Cutting a C₂₂H₁₆ hydrocarbon with four hexagons into fragments: lower bounds in the Hubbard model

The molecule is C₂₂H₁₆, with the SMILES C=C1C=C(C=CC2=CC=CC=C2)C2=CC=CC3=CC=CC1=C32. Its 22 carbons, numbered in that order, have one π orbital each, and the 25 bonds are 1–2–…–12, 13–14–…–22, 2–21, 4–13, 7–12, 13–22 and 17–22. The Hamiltonian is H = −Σ tᵢⱼhᵢⱼ + U Σ nᵢ↑nᵢ↓, where hᵢⱼ = Σσ (c†ᵢσ cⱼσ + h.c.) hops along a bond. The hopping tᵢⱼ is 1.1 on 1–2, 3–4 and 5–6, 0.9 on 2–3, 2–21, 4–5, 4–13 and 6–7, and 1 on the other bonds, with U = 4.

We bound E₀, the lowest energy of this finite lattice model with 22 π electrons, using interacting pieces of at most six atoms.

Bounds are rounded outwards (lower ones down, upper ones up), unless marked “about”. Gaps and percentages come from the printed numbers.

From above, the best determinant found, which breaks spin symmetry with |n↑ − n↓| up to 0.85, gives −11.430 and a matrix-product state of bond dimension 300 gives E₀ ≤ −14.122, with a hopping energy of −24.1. For a lower bound, put xᵢ = nᵢ − 1 and qᵢ = xᵢ²/2. Since Σxᵢ = 0, the on-site terms equal 4Σqᵢ. If H is cut into pieces, E₀ is at least the sum of their lowest eigenvalues, each taken over all electron numbers N and spins S (Anderson's bound).

Start with the bonds. Each term is shared equally among those of the 25 pieces that contain it. Like pieces share a row.

piece | how many | N, S | energy ≥
−1.1h₁₂ + 4q₁ + (4/3)q₂ | 1 | 2, 0 | −1.2392
−0.9h₂₃ + (4/3)q₂ + 2q₃ | 3 | 2, 0 | −1.1503
−0.9h₂,₂₁ + (4/3)(q₂ + q₂₁) | 2 | 2, 0 | −1.2529
−1.1h₃₄ + 2q₃ + (4/3)q₄ | 1 | 2, 0 | −1.5193
−1.1h₅₆ + 2(q₅ + q₆) | 1 | 2, 0 | −1.4167
−h₇₈ + (4/3)q₇ + 2q₈ | 6 | 2, 0 | −1.3334
−h₈₉ + 2(q₈ + q₉) | 8 | 2, 0 | −1.2361
−h₁₃,₂₂ + (4/3)(q₁₃ + q₂₂) | 3 | 2, 0 | −1.4416

So E₀ ≥ −1.2392 − 3×1.1503 − 2×1.2529 − 1.5193 − 1.4167 − 6×1.3334 − 8×1.2361 − 3×1.4416 = −32.3459. The pieces' ground states disagree: ⟨q₂⟩ is 0.120 in {1, 2} but 0.163 in {2, 21} (the symmetry-averaged trial state has 0.118). Moving a little of a term to the piece where it contributes the higher energy raises the sum.

The next table tunes the shares, then adds a free-electron piece that spans the whole graph (its minimum is −Σ|one-electron levels|), and then lets overlapping pieces trade terms Sᵢ·Sⱼ, xᵢxⱼ and longer hops that cancel in the sum. A piece that lies inside a larger one is dropped. A linking piece is a bond that those rings miss, with its neighbours if that makes at most six.

pieces | how many | atoms in each | equal | tuned | free piece | trades | gap/hopping energy | seconds
bonds | 25 | 2 | −32.35 | −32.27 | −24.67 | −24.67 | 44% | 2.7
stars (an atom and its neighbours) | 21 | 3–4 | −19.46 | −16.95 | −16.95 | −16.77 | 11% | 4.8
connected triples | 35 | 3 | −21.44 | −19.33 | −18.94 | −18.90 | 20% | 9.6
hexagons with linking pieces | 8 | 4–6 | −17.45 | −16.32 | −16.30 | −16.07 | 8.1% | 15
connected sets of four | 56 | 4 | −21.22 | −16.46 | −16.46 | −15.93 | 7.5% | 55
bonds with all their neighbours | 24 | 4–6 | −19.06 | −16.05 | −16.05 | −15.52 | 5.8% | 59

For the bonds with all their neighbours, the three steps remove 61%, 0% and 11% of the equal shares' gap. The connected sets of four end above the hexagons with linking pieces, although the latter have up to six atoms. Without the free piece, the tuned bonds do worse than simply dropping U, which gives about −30.07.

Here is a whole certificate on the hexagons with linking pieces, with the shares from the column “tuned” rounded. One piece is left with no terms. A piece's slack is its mean in the trial state less its bound.

piece | copies | N, S | energy ≥ | slack
−1.1h₁₂ − 0.7(h₂₃ + h₂,₂₁) + 4(q₁ + q₂) + 0.5q₃ − 0.3q₂₁ | 1 | 3, 1/2 or 5, 1/2 | −1.683 | 0.221
−0.2(h₂₃ + h₂,₂₁) − 0.3(h₃₄ + h₄,₁₃) − 0.4(h₁₃,₂₂ + h₂₁,₂₂) + 1.7q₃ + 0.5q₄ + 1.5(q₁₃ + q₂₂) + 1.2q₂₁ | 1 | 6, 0 | −1.223 | 0.497
−0.8h₃₄ − 0.9h₄₅ − 0.6h₄,₁₃ − 0.5h₅₆ + 1.8q₃ + 3.5q₄ + 3.3q₅ + 0.5q₆ − 0.2q₁₃ | 1 | 5, 1/2 | −1.882 | 0.262
−0.6h₅₆ − 0.9h₆₇ − 0.5(h₇₈ + h₇,₁₂) + 0.7q₅ + 3.5q₆ + 3.8q₇ + 0.4(q₈ + q₁₂) | 1 | 5, 1/2 | −1.570 | 0.225
−0.5(h₇₈ + h₇,₁₂) − (h₈₉ + h₉,₁₀ + h₁₀,₁₁ + h₁₁,₁₂) + 0.2q₇ + 3.6(q₈ + q₁₂) + 4(q₉ + q₁₀ + q₁₁) | 1 | 6, 0 | −3.160 | 0.077
−(h₁₃,₁₄ + h₁₄,₁₅ + h₁₅,₁₆ + h₁₆,₁₇) − 0.6h₁₃,₂₂ − 0.5h₁₇,₂₂ + 2.7q₁₃ + 4(q₁₄ + q₁₅ + q₁₆) + 2q₁₇ + 1.2q₂₂ | 1 | 6, 0 | −3.449 | 0.477
−(h₁₇,₁₈ + h₁₈,₁₉ + h₁₉,₂₀ + h₂₀,₂₁) − 0.5h₁₇,₂₂ − 0.6h₂₁,₂₂ + 2q₁₇ + 4(q₁₈ + q₁₉ + q₂₀) + 3.1q₂₁ + 1.3q₂₂ | 1 | 6, 0 | −3.384 | 0.469

So E₀ ≥ −1.683 − 1.223 − 1.882 − 1.570 − 3.160 − 3.449 − 3.384 = −16.351. The slacks add up to 2.228, which is this certificate's gap up to rounding, and 22% of that lies in the piece on {2, 3, 4, 13, 21, 22}. The best entry in the table of all the cuts gives −15.52 ≤ E₀ ≤ −14.122.